Which orbitals need the T2′ condition

Example 1: dinitrogen trioxide, in STO-3G

Dinitrogen trioxide (N₂O₃, SMILES O=N[N+](=O)[O-], with its heavy atoms numbered from the left). Its nuclei are fixed at these points, in Å:
O1 −0.069 −1.72 0
N2 0.732 −0.879 0
N3 −0.043 0.583 0
O4 0.686 1.511 0
O5 −1.22 0.468 0
We keep 28 electrons in 20 localized RHF/STO-3G orbitals, and freeze 10 core electrons. Filled in Hartree–Fock: 1 = sp(O1), 2 = p(O1), 3 = σ(O1–N2), 4 = πz(O1–N2), 5 = sp(N2), 6 = σ(N2–N3), 7 = σ(N3–O4), 8 = πz(N3–O4), 9 = σ(N3–O5), 10 = πz(N3–O5), 11 = s(O4), 12 = p(O4), 13 = s(O5), 14 = p(O5). Empty: 15 = σ*(O1–N2), 16 = πz*(O1–N2), 17 = σ*(N2–N3), 18 = σ*(N3–O4), 19 = πz*(O4–N3–O5), 20 = σ*(N3–O5).

H is the Hamiltonian in these orbitals, defined by its integrals rounded to doubles, and E₀ is its lowest singlet energy, in this finite basis and not the continuum. Energies are in millihartree, measured from the Hartree–Fock energy, rounded to −328.74241 hartree. Hartree–Fock means the solution that our iterations reach, which need not be the lowest. Bounds are proved, rounding errors included, and other numbers are only computed. The bounds are rounded outwards, and the windows between them come from the printed numbers, as do percentages. A solve can stop short of its optimum, usually by under 0.1 millihartree, so two solves of the same program can differ slightly.

A lower bound L comes from a semidefinite program that writes H − L as a sum of squares, plus terms that vanish at this electron number and spin. The P, Q and G conditions supply the squares O†O in which O is a sum of terms a_p a_q (P), of terms a†_p a†_q (Q), or of terms a†_p a_q and a constant (G). The T2′ condition supplies (C + u)†(C + u) + (C + v)(C + v)†, whose three-body parts cancel. Here C is a sum of cubic terms a†_p a_q a_r, and u and v are sums of single annihilators. We use the doublet part of T2′, in which C has spin ½ and is a sum of terms E_pq a_r, where E_pq = a†_p↑ a_q↑ + a†_p↓ a_q↓. The dual program minimizes the energy over one- and two-electron density matrices that give the vanishing terms a zero mean and no allowed square a negative one. No real state need have these relaxed density matrices. A square's mean is a quadratic form in its coefficients, so each condition says that this form's matrix has no negative eigenvalue. To write it, we normal-order the terms with respect to Hartree–Fock, and count distinct products of spin-orbital operators as orthonormal.

An upper bound comes from a trial state, for which we try two or more choices of orbitals and starting point, suggested by a rough solve with T2′, and keep the most promising. Apart from the bound, we compute the state's second-order perturbation correction, from a random sample of its terms if there are too many to sum.

A selected-CI trial state of about 500,000 determinants in localized orbitals gives E₀ ≤ −370.7, and second-order perturbation theory would lower its energy by 1.1. P, Q and G give E₀ ≥ −457.0, so the window between the bounds is 86.3 wide.

The whole T2′ matrix has rows for 20³ = 8000 index triples pqr. It gives E₀ ≥ −377.6, a window of 6.9. To see which orbitals it needs, we now allow only the triples with at least one index in a set A, and let u and v range over all orbitals. Each round tries adding each group of orbitals to A, and keeps the change that gains most. We stop once we have 94% of the whole matrix's gain or 70% of its triples, or when only one group is left. A group's change in occupation is the sum of |occupation − Hartree–Fock occupation| over its orbitals.
group | orbitals | change in occupation in the trial state | in the relaxed density matrices of P, Q and G
filled(O1) | 1, 2 | 0.035 | 0.106
σ(O1–N2) | 3, 15 | 0.047 | 0.060
πz(O1–N2) | 4, 16 | 0.206 | 0.425
sp(N2) | 5 | 0.018 | 0.047
σ(N2–N3) | 6, 17 | 0.194 | 0.239
σ(N3–O4) | 7, 18 | 0.056 | 0.076
πz(N3–O4) | 8 | 0.089 | 0.113
σ(N3–O5) | 9, 20 | 0.057 | 0.078
πz(N3–O5) | 10 | 0.091 | 0.116
filled(O4) | 11, 12 | 0.035 | 0.096
filled(O5) | 13, 14 | 0.036 | 0.091
πz(O4–N3–O5) | 19 | 0.178 | 0.267

Before trying a change, we find the lowest and the fifth-lowest eigenvalue of the enlarged T2′ matrix at the present relaxed density matrices, in thousandths. A negative eigenvalue is a violation, and any above −0.05 is shown as 0. We also find the excess pair energy: how much lower the relaxed density matrices put the mean of H's double excitations ij → ab, from occupied to empty orbitals, than the trial state does. It counts the excitations whose four indices would contain an allowed triple for the first time. We leave it out where it is negligible for every change, and altogether if the relaxed one-electron density matrix, with either none or all of the triples, is far from the trial state's.

Round 1, with A empty.
change | new triples | lowest eigenvalue | fifth | excess pair energy
filled(O1) | 2168 | −7.2 | −3.5 | 10.6
σ(O1–N2) | 2168 | −11.3 | −8.6 | 12.0
πz(O1–N2) | 2168 | −28.5 | −16.2 | 3.9
sp(N2) | 1141 | −5.9 | −4.0 | 6.0
σ(N2–N3) | 2168 | −35.4 | −23.7 | 33.6
σ(N3–O4) | 2168 | −13.0 | −9.1 | 22.6
πz(N3–O4) | 1141 | −10.0 | −5.9 | 8.8
σ(N3–O5) | 2168 | −13.0 | −8.9 | 22.6
πz(N3–O5) | 1141 | −10.0 | −5.8 | 8.2
filled(O4) | 2168 | −5.5 | −3.0 | 10.4
filled(O5) | 2168 | −5.8 | −3.0 | 10.6
πz(O4–N3–O5) | 1141 | −19.2 | −10.3 | 17.1
Gains (here and below, from the unrounded bounds), largest first: σ(N2–N3) 17.8, σ(N3–O4) 14.6, σ(N3–O5) 14.4, σ(O1–N2) 12.3, πz(O1–N2) 10.7, πz(O4–N3–O5) 4.6, filled(O4) 3.5, filled(O1) 3.4, filled(O5) 3.4, sp(N2) 2.8, πz(N3–O4) 2.6, πz(N3–O5) 2.6.
We add σ(N2–N3), which allows 20³ − 18³ = 2168 triples and gives E₀ ≥ −439.2, a window of 68.5.

Round 2, with A = {6, 17}.
change | new triples | lowest eigenvalue | fifth | excess pair energy
filled(O1) | 1736 | −8.3 | −3.9 | 2.3
σ(O1–N2) | 1736 | −11.2 | −6.4 | 5.9
πz(O1–N2) | 1736 | −22.5 | −9.3 | 0.5
sp(N2) | 919 | −7.3 | −3.6 | 2.5
σ(N3–O4) | 1736 | −15.2 | −8.4 | 14.7
πz(N3–O4) | 919 | −12.5 | −7.0 | 6.3
σ(N3–O5) | 1736 | −15.2 | −8.7 | 14.6
πz(N3–O5) | 919 | −12.5 | −6.9 | 6.0
filled(O4) | 1736 | −8.2 | −4.7 | 6.4
filled(O5) | 1736 | −8.3 | −4.8 | 5.9
πz(O4–N3–O5) | 919 | −22.0 | −8.8 | 12.2
Gains, largest first: σ(N3–O4) 18.7, σ(N3–O5) 18.6, πz(O1–N2) 14.0, πz(O4–N3–O5) 13.7, σ(O1–N2) 11.7, filled(O4) 9.6, filled(O5) 9.5, πz(N3–O4) 8.1, πz(N3–O5) 7.9, filled(O1) 7.7, sp(N2) 5.8.
We add σ(N3–O4), which allows 20³ − 16³ = 3904 triples and gives E₀ ≥ −420.5, a window of 49.8.

Round 3, with A = {6, 7, 17, 18}.
change | new triples | lowest eigenvalue | fifth | excess pair energy
filled(O1) | 1352 | −7.0 | −3.4 | 1.9
σ(O1–N2) | 1352 | −10.5 | −6.2 | 5.9
πz(O1–N2) | 1352 | −19.7 | −8.4 | 1.6
sp(N2) | 721 | −7.0 | −3.5 | 2.4
πz(N3–O4) | 721 | −8.7 | −3.3 | 1.7
σ(N3–O5) | 1352 | −11.3 | −5.4 | 8.3
πz(N3–O5) | 721 | −9.6 | −4.7 | 3.9
filled(O4) | 1352 | −4.6 | −2.3 | 1.8
filled(O5) | 1352 | −6.9 | −3.2 | 2.9
πz(O4–N3–O5) | 721 | −16.3 | −6.2 | 6.5
Gains, largest first: σ(N3–O5) 12.9, πz(O1–N2) 12.8, πz(O4–N3–O5) 12.0, σ(O1–N2) 10.9, πz(N3–O5) 7.9, filled(O5) 7.6, filled(O1) 7.1, πz(N3–O4) 6.3, sp(N2) 5.4, filled(O4) 5.3.
We add σ(N3–O5), which allows 20³ − 14³ = 5256 triples and gives E₀ ≥ −407.6, a window of 36.9.

Round 4, with A = {6, 7, 9, 17, 18, 20}.
change | new triples | lowest eigenvalue | fifth | excess pair energy
filled(O1) | 1016 | −6.2 | −3.3 | 1.9
σ(O1–N2) | 1016 | −9.8 | −5.8 | 5.9
πz(O1–N2) | 1016 | −18.1 | −7.4 | 2.4
sp(N2) | 547 | −6.4 | −3.3 | 2.4
πz(N3–O4) | 547 | −8.1 | −2.9 | 0.7
πz(N3–O5) | 547 | −8.2 | −2.9 | 0.7
filled(O4) | 1016 | −4.1 | −1.9 | 0.7
filled(O5) | 1016 | −4.1 | −1.8 | 0.5
πz(O4–N3–O5) | 547 | −13.6 | −4.8 | 2.9
Gains, largest first: πz(O1–N2) 11.7, σ(O1–N2) 10.4, πz(O4–N3–O5) 9.8, filled(O1) 6.7, πz(N3–O4) 6.1, πz(N3–O5) 6.1, sp(N2) 5.1, filled(O4) 4.3, filled(O5) 4.1.
We add πz(O1–N2), which allows 20³ − 12³ = 6272 triples and gives E₀ ≥ −395.9, a window of 25.2.

So 78% of the triples gain 61.1 of the possible 79.4, or 77%.

Example 2: formaldonitrone with its C–H5 bond stretched to 1.95 Å, in 6-31G

The definitions and methods carry over from above, with every symbol now referring to this example.

Formaldonitrone (CH₃NO, SMILES C=[NH+][O-]), with its C–H5 bond stretched from 1.07 to 1.95 Å. Its nuclei are fixed at these points, in Å:
C 0.207 −1.082 0
N −0.322 0.092 0
O 0.253 1.195 0
H4 1.278 −1.176 0
H5 −0.933 −2.664 0
H6 −1.36 0.126 0
We keep 18 electrons in 30 localized RHF/6-31G orbitals, and freeze 6 core electrons. Filled in Hartree–Fock: 1 = σ(C–N), 2 = πz(C–N), 3 = σ(C–H4), 4 = σ(C–H5), 5 = σ(N–O), 6 = σ(N–H6), 7 = s(O), 8 = p(O), 9 = pz(O). Empty: 10 = σ*(C–N), 11 = πz*(C–N–O), 12 = σ*(C–H4), 13 = σ*(C–H5), 14 = σ*(N–O), 15 = σ*(N–H6). Outer (empty, and beyond the valence shells): 16–19 = s, px, py, pz on C; 20–23 = s, px, py, pz on N; 24–27 = s, px, py, pz on O; 28 = s on H4; 29 = s on H5; 30 = s on H6.

Energies are in millihartree, measured from the Hartree–Fock energy, rounded to −168.56627 hartree.

A selected-CI trial state of about 500,000 determinants in localized orbitals gives E₀ ≤ −400.0, and second-order perturbation theory would lower its energy by 9.2. P, Q and G give E₀ ≥ −530.1, so the window between the bounds is 130.1 wide.

The whole T2′ matrix has rows for 30³ = 27000 index triples pqr. It gives E₀ ≥ −416.1, a window of 16.1. To see which orbitals it needs, we now allow only the triples with at least one index in a set A, and let u and v range over all orbitals. Each round tries adding each group of orbitals to A, and keeps the change that gains most per new triple.
group | orbitals | change in occupation in the trial state | in the relaxed density matrices of P, Q and G
σ(C–N) | 1, 10 | 0.048 | 0.074
πz(C–N) | 2 | 0.089 | 0.136
C–H bonds | 3, 4, 12, 13 | 0.411 | 0.550
σ(N–O) | 5, 14 | 0.071 | 0.100
σ(N–H6) | 6, 15 | 0.056 | 0.092
filled(O) | 7–9 | 0.136 | 0.282
πz(C–N–O) | 11 | 0.153 | 0.199
outer s | 16, 20, 24, 28–30 | 0.019 | 0.038
outer p | 17–19, 21–23, 25–27 | 0.059 | 0.097

Round 1, with A empty.
change | new triples | lowest eigenvalue | fifth | excess pair energy
σ(C–N) | 5048 | −19.7 | −12.0 | 40.3
πz(C–N) | 2611 | −12.5 | −8.2 | 29.3
C–H bonds | 9424 | −44.7 | −25.0 | 42.1
σ(N–O) | 5048 | −19.9 | −10.9 | 40.3
σ(N–H6) | 5048 | −18.2 | −10.9 | 30.7
filled(O) | 7317 | −16.8 | −11.7 | 44.7
πz(C–N–O) | 2611 | −19.1 | −8.1 | 30.8
outer s | 13176 | −2.8 | −2.3 | 22.5
outer p | 17739 | −8.6 | −5.5 | 47.4
Gains (here and below, from the unrounded bounds), largest first: C–H bonds 27.7, filled(O) 23.1, σ(N–O) 18.4, outer p 18.3, σ(C–N) 18.0, σ(N–H6) 13.0, outer s 6.1, πz(C–N–O) 4.1, πz(C–N) 3.3.
We add σ(N–O), which allows 30³ − 28³ = 5048 triples and gives E₀ ≥ −511.7, a window of 111.7.

Round 2, with A = {5, 14}.
change | new triples | lowest eigenvalue | fifth | excess pair energy
σ(C–N) | 4376 | −18.5 | −10.3 | 28.1
πz(C–N) | 2269 | −11.6 | −7.6 | 22.0
C–H bonds | 8128 | −41.8 | −22.5 | 35.2
σ(N–H6) | 4376 | −16.6 | −8.6 | 19.1
filled(O) | 6327 | −15.9 | −9.6 | 26.4
πz(C–N–O) | 2269 | −16.9 | −7.9 | 22.4
outer s | 11304 | −5.5 | −3.5 | 16.7
outer p | 15093 | −9.3 | −5.9 | 31.7
Gains, largest first: C–H bonds 32.9, filled(O) 28.0, outer p 26.0, σ(C–N) 22.5, σ(N–H6) 17.7, outer s 13.3, πz(C–N–O) 11.8, πz(C–N) 10.7.
We add πz(C–N–O), which allows 30³ − 27³ = 7317 triples and gives E₀ ≥ −499.9, a window of 99.9.

Round 3, with A = {5, 11, 14}.
change | new triples | lowest eigenvalue | fifth | excess pair energy
σ(C–N) | 4058 | −18.8 | −9.8 | 22.7
πz(C–N) | 2107 | −15.1 | −8.0 | 10.0
C–H bonds | 7516 | −40.3 | −19.8 | 24.7
σ(N–H6) | 4058 | −15.9 | −7.9 | 14.3
filled(O) | 5859 | −15.3 | −10.0 | 19.1
outer s | 10422 | −5.5 | −4.4 | 15.9
outer p | 13851 | −10.7 | −7.7 | 30.9
Gains, largest first: C–H bonds 35.0, outer p 29.9, filled(O) 28.8, σ(C–N) 24.1, σ(N–H6) 18.4, outer s 15.7, πz(C–N) 13.9.
We add πz(C–N), which allows 30³ − 26³ = 9424 triples and gives E₀ ≥ −486.0, a window of 86.0.

Round 4, with A = {2, 5, 11, 14}.
change | new triples | lowest eigenvalue | fifth | excess pair energy
σ(C–N) | 3752 | −15.3 | −8.0 | 19.4
C–H bonds | 6928 | −32.6 | −15.7 | 21.1
σ(N–H6) | 3752 | −13.6 | −6.6 | 12.2
filled(O) | 5409 | −11.6 | −9.3 | 18.4
outer s | 9576 | −4.5 | −3.5 | 12.4
outer p | 12663 | −7.7 | −5.2 | 23.8
Gains, largest first: C–H bonds 31.0, filled(O) 27.8, outer p 26.5, σ(C–N) 20.9, σ(N–H6) 16.5, outer s 13.6.
We add σ(C–N), which allows 30³ − 24³ = 13176 triples and gives E₀ ≥ −465.1, a window of 65.1.

Round 5, with A = {1, 2, 5, 10, 11, 14}.
change | new triples | lowest eigenvalue | fifth | excess pair energy
C–H bonds | 5824 | −27.4 | −11.9 | 11.3
σ(N–H6) | 3176 | −10.9 | −4.2 | 7.6
filled(O) | 4563 | −9.7 | −8.1 | 15.8
outer s | 7992 | −3.9 | −2.6 | 9.6
outer p | 10449 | −6.7 | −4.3 | 17.8
Gains, largest first: filled(O) 24.6, C–H bonds 24.3, outer p 21.5, σ(N–H6) 13.0, outer s 11.9.
We add filled(O), which allows 30³ − 21³ = 17739 triples and gives E₀ ≥ −440.4, a window of 40.4.

Round 6, with A = {1, 2, 5, 7–11, 14}.
change | new triples | lowest eigenvalue | fifth | excess pair energy
C–H bonds | 4348 | −17.3 | −8.9 | 8.6
σ(N–H6) | 2402 | −8.1 | −3.3 | 4.8
outer s | 5886 | −2.2 | −1.5 | 2.8
outer p | 7533 | −2.7 | −2.1 | 4.6
Gains, largest first: C–H bonds 17.6, σ(N–H6) 9.5, outer p 8.3, outer s 5.9.
We add C–H bonds, which allows 30³ − 17³ = 22087 triples and gives E₀ ≥ −422.9, a window of 22.9.

So 82% of the triples gain 107.2 of the possible 114.0, or 94%.

Example 3: SiN⁻ at 2.20 Å (singlet), in 6-31+G

The definitions and methods carry over from above, with every symbol now referring to this example.

SiN⁻, with its nuclei 2.20 Å apart along z. We keep 10 electrons in 24 localized RHF/6-31+G orbitals, and freeze 12 core electrons. Filled in Hartree–Fock: 1 = s(Si), 2 = σ(Si–N), 3 = πx(Si–N), 4 = πy(Si–N), 5 = s(N). Empty: 6 = σ*(Si–N), 7 = πx*(Si–N), 8 = πy*(Si–N). Outer (empty, and beyond the valence shells): 9–16 = s, s′, px, py, pz, px′, py′, pz′ on Si; 17–24 = s, s′, px, py, pz, px′, py′, pz′ on N.

Energies are in millihartree, measured from the Hartree–Fock energy, rounded to −343.11741 hartree.

A selected-CI trial state of about 1 million determinants in natural orbitals gives E₀ ≤ −297.5, and second-order perturbation theory would lower its energy by 0.28. P, Q and G give E₀ ≥ −356.0, so the window between the bounds is 58.5 wide.

The whole T2′ matrix has rows for 24³ = 13824 index triples pqr. It gives E₀ ≥ −303.4, a window of 5.9. To see which orbitals it needs, we now allow only the triples with at least one index in a set A, and let u and v range over all orbitals. Each round tries adding each group of orbitals to A, and keeps the change that gains most per new triple.
group | orbitals | change in occupation in the trial state | in the relaxed density matrices of P, Q and G
s(Si) | 1 | 0.051 | 0.096
σ(Si–N) | 2, 6 | 0.225 | 0.282
πx(Si–N) | 3, 7 | 0.591 | 0.680
πy(Si–N) | 4, 8 | 0.591 | 0.680
s(N) | 5 | 0.037 | 0.063
outer s(Si) | 9, 10 | 0.018 | 0.034
outer p(Si) | 11–16 | 0.034 | 0.063
outer s(N) | 17, 18 | 0.019 | 0.031
outer p(N) | 19–24 | 0.049 | 0.069

Round 1, with A empty.
change | new triples | lowest eigenvalue | fifth | excess pair energy
s(Si) | 1657 | −30.6 | −17.2 | 14.2
σ(Si–N) | 3176 | −37.6 | −19.5 | 27.1
πx(Si–N) | 3176 | −46.2 | −22.8 | 20.3
πy(Si–N) | 3176 | −46.2 | −22.8 | 20.3
s(N) | 1657 | −15.5 | −8.9 | 15.6
outer s(Si) | 3176 | −1.8 | −1.2 | 4.1
outer p(Si) | 7992 | −3.0 | −2.7 | 7.6
outer s(N) | 3176 | −3.1 | −1.7 | 7.5
outer p(N) | 7992 | −6.7 | −3.7 | 14.4
Gains (here and below, from the unrounded bounds), largest first: σ(Si–N) 14.7, πx(Si–N) 12.9, πy(Si–N) 12.9, s(Si) 7.2, outer p(N) 6.4, s(N) 6.2, outer p(Si) 2.4, outer s(N) 1.0, outer s(Si) 0.52.
We add σ(Si–N), which allows 24³ − 22³ = 3176 triples and gives E₀ ≥ −341.3, a window of 43.8.

Round 2, with A = {2, 6}.
change | new triples | lowest eigenvalue | fifth | excess pair energy
s(Si) | 1387 | −25.6 | −12.2 | 7.5
πx(Si–N) | 2648 | −28.4 | −15.9 | 14.2
πy(Si–N) | 2648 | −28.4 | −15.9 | 14.2
s(N) | 1387 | −17.2 | −7.0 | 10.0
outer s(Si) | 2648 | −4.0 | −1.8 | 2.4
outer p(Si) | 6552 | −7.0 | −3.9 | 4.3
outer s(N) | 2648 | −5.7 | −2.6 | 5.0
outer p(N) | 6552 | −10.1 | −5.1 | 8.7
Gains, largest first: πx(Si–N) 13.4, πy(Si–N) 13.4, outer p(N) 12.5, s(N) 10.8, s(Si) 10.1, outer p(Si) 6.5, outer s(N) 5.4, outer s(Si) 3.0.
We add s(N), which allows 24³ − 21³ = 4563 triples and gives E₀ ≥ −330.5, a window of 33.0.

Round 3, with A = {2, 5, 6}.
change | new triples | lowest eigenvalue | fifth | excess pair energy
s(Si) | 1261 | −22.8 | −11.8 | 6.9
πx(Si–N) | 2402 | −23.5 | −12.9 | 9.9
πy(Si–N) | 2402 | −23.5 | −12.9 | 9.9
outer s(Si) | 2402 | −3.2 | −1.4 | 1.2
outer p(Si) | 5886 | −6.8 | −3.3 | 3.6
outer s(N) | 2402 | −3.7 | −2.2 | 1.3
outer p(N) | 5886 | −4.9 | −3.1 | 2.7
Gains, largest first: πx(Si–N) 12.3, πy(Si–N) 12.3, s(Si) 9.4, outer p(N) 9.0, outer p(Si) 6.1, outer s(N) 4.6, outer s(Si) 2.7.
We add s(Si), which allows 24³ − 20³ = 5824 triples and gives E₀ ≥ −321.1, a window of 23.6.

Round 4, with A = {1, 2, 5, 6}.
change | new triples | lowest eigenvalue | fifth | excess pair energy
πx(Si–N) | 2168 | −16.8 | −5.8 | 6.3
πy(Si–N) | 2168 | −16.8 | −5.8 | 6.3
outer s(Si) | 2168 | −2.4 | −1.2 | 0.4
outer p(Si) | 5256 | −4.3 | −2.1 | 1.0
outer s(N) | 2168 | −3.8 | −2.0 | 1.0
outer p(N) | 5256 | −4.4 | −2.7 | 1.8
Gains, largest first: πx(Si–N) 9.9, πy(Si–N) 9.9, outer p(N) 7.8, outer p(Si) 4.3, outer s(N) 4.1, outer s(Si) 2.1.
We add πx(Si–N), which allows 24³ − 18³ = 7992 triples and gives E₀ ≥ −311.2, a window of 13.7.

Round 5, with A = {1–3, 5–7}.
change | new triples | lowest eigenvalue | fifth | excess pair energy
πy(Si–N) | 1736 | −13.0 | −2.6 | 2.5
outer s(Si) | 1736 | −1.8 | −0.6 | 0.2
outer p(Si) | 4104 | −2.2 | −0.9 | 0.5
outer s(N) | 1736 | −1.8 | −1.1 | 0.5
outer p(N) | 4104 | −3.5 | −1.7 | 1.4
Gains, largest first: πy(Si–N) 7.1, outer p(N) 4.5, outer p(Si) 2.2, outer s(N) 2.0, outer s(Si) 1.1.
We add πy(Si–N), which allows 24³ − 16³ = 9728 triples and gives E₀ ≥ −304.1, a window of 6.6.

So 70% of the triples gain 51.9 of the possible 52.6, or 99%.